Making a bootstrap see the offset charge of a loop of three Josephson junctions

Superconducting islands 1 and 2 and the ground, 0, are joined by the junctions 1–0, 1–2 (flux phase π) and 2–0. A junction of the default area, 1, has capacitance C and Josephson energy 3, in units of e²/2C. A further capacitance C joins 1–2. H = 4(n − g)ᵀc⁻¹(n − g) + V, where c is the capacitance matrix in units of C, nⱼ = −i ∂/∂φⱼ counts Cooper pairs, with no cut-off, the offset charges are g = (0.3, 0.5), and
  V = −3 cos φ₁ − 3 cos φ₂ + 3 cos(φ₁ − φ₂).
Bound the ground energy E₀.

Bounds, including those on ε and the shift, are rounded outwards (lower ones down, upper ones up). Gaps and percentages come from the printed numbers.

Here c = [3, −2; −2, 3], so the charging energy at g = 0 is 2.4n₁² + 3.2n₁n₂ + 2.4n₂². With the offsets it is 2.4n₁² + 3.2n₁n₂ + 2.4n₂² − 3.04n₁ − 3.36n₂ + 1.296. With uⱼ = exp(iφⱼ), n − g has the same commutators as n, so squares alone can't prove more than the ground energy at g = 0. But charges are integers, which makes each of these products P nonnegative:
  n₁(n₁ − 1), n₂(n₂ − 1), (n₁ + n₂)(n₁ + n₂ − 1), (n₁ − n₂)(n₁ − n₂ + 1)

The bound that ignores the offset is min ε, where ε is the local energy of any exp F at g = 0. Take
  F = 0.6 cos φ₁ + 0.6 cos φ₂ − 0.7 cos(φ₁ − φ₂)
  ∂₁F = −0.6 sin φ₁ + 0.7 sin(φ₁ − φ₂)
  ∂₂F = −0.6 sin φ₂ − 0.7 sin(φ₁ − φ₂)
  ε = −1.256 − 1.224 cos φ₁ − 1.224 cos φ₂ + 0.432 cos 2φ₁ + 0.576 cos(φ₁ + φ₂) + 1.304 cos(φ₁ − φ₂) + 0.432 cos 2φ₂ − 0.336 cos(2φ₁ − φ₂) − 0.336 cos(φ₁ − 2φ₂) + 0.392 cos(2φ₁ − 2φ₂)
A sum of squares proves ε ≥ −2.57, so E₀ ≥ −2.57. On the charge states (−1, 1), (0, 1), (0, 2), (1, −1), (1, 0),
  H = [2.576, −1.5, 0, 0, 0; −1.5, 0.336, −1.5, 0, 1.5; 0, −1.5, 4.176, 0, 0; 0, 0, 0, 3.216, −1.5; 0, 1.5, 0, −1.5, 0.656],
and the vector (0.35, 1, 0.25, −0.24, −0.78) gives E₀ ≤ −1.73.

Level L imposes ⟨O†O⟩ ≥ 0 on products of up to L of V's exponentials, or up to L − 1 and one charge, and ⟨O†PO⟩ ≥ 0 on products of up to L − 1. The duals are checked exactly. The gap is the distance to the best upper bound, relative to the shift E₀(g) − E₀(0) ≈ 0.155.

L | free moments | lower bound without P | with P | gap | seconds
1 | 20 | −2.74 | −2.74 | 4.5 | 0.03
2 | 98 | −2.2317 | −2.1209 | 0.46 | 0.3
3 | 248 | −2.2067 | −2.0553 | 0.037 | 8

A trial state with all |nⱼ| ≤ 15 gives E₀ ≤ −2.0495. At g = 0, the last bound without P and a similar trial state put E₀(0) in [−2.2067, −2.2050], so the shift lies in [0.1497, 0.1572]. At level 2 the heaviest term with P is about 0.54 O†PO, with P = (n₁ + n₂)(n₁ + n₂ − 1) and O ≈ 1 − 0.2u₁ − 0.2u₂ − 0.2u₂⁻¹ − 0.2u₁⁻¹ − 0.1u₁u₂⁻¹ − 0.1u₁⁻¹u₂, rounded to tenths and without any smaller terms.

kept at level 2 (selected cases) | lower bound | part of the full gain
no P | −2.2317 | 0%
only ⟨P⟩ ≥ 0 | −2.2317 | 0%
only single islands' P | −2.1580 | 66.5%
only P = n₁(n₁ − 1) | −2.1957 | 32.5%
only P = n₂(n₂ − 1) | −2.1666 | 58.8%
only P = (n₁ + n₂)(n₁ + n₂ − 1) | −2.1927 | 35.2%
everything | −2.1209 | 100%

The last optimum without P has ⟨n⟩ = g, and its least ⟨P⟩ is ⟨(n₁ + n₂)(n₁ + n₂ − 1)⟩ = 0.013, so ⟨P⟩ ≥ 0 by itself doesn't exclude it.

As the first offset varies:

g₁ | E₀, from level 2 and a trial state
0 | [−2.03, −1.89]
0.1 | [−2.05, −1.93]
0.2 | [−2.084, −1.995]
0.4 | [−2.142, −2.084]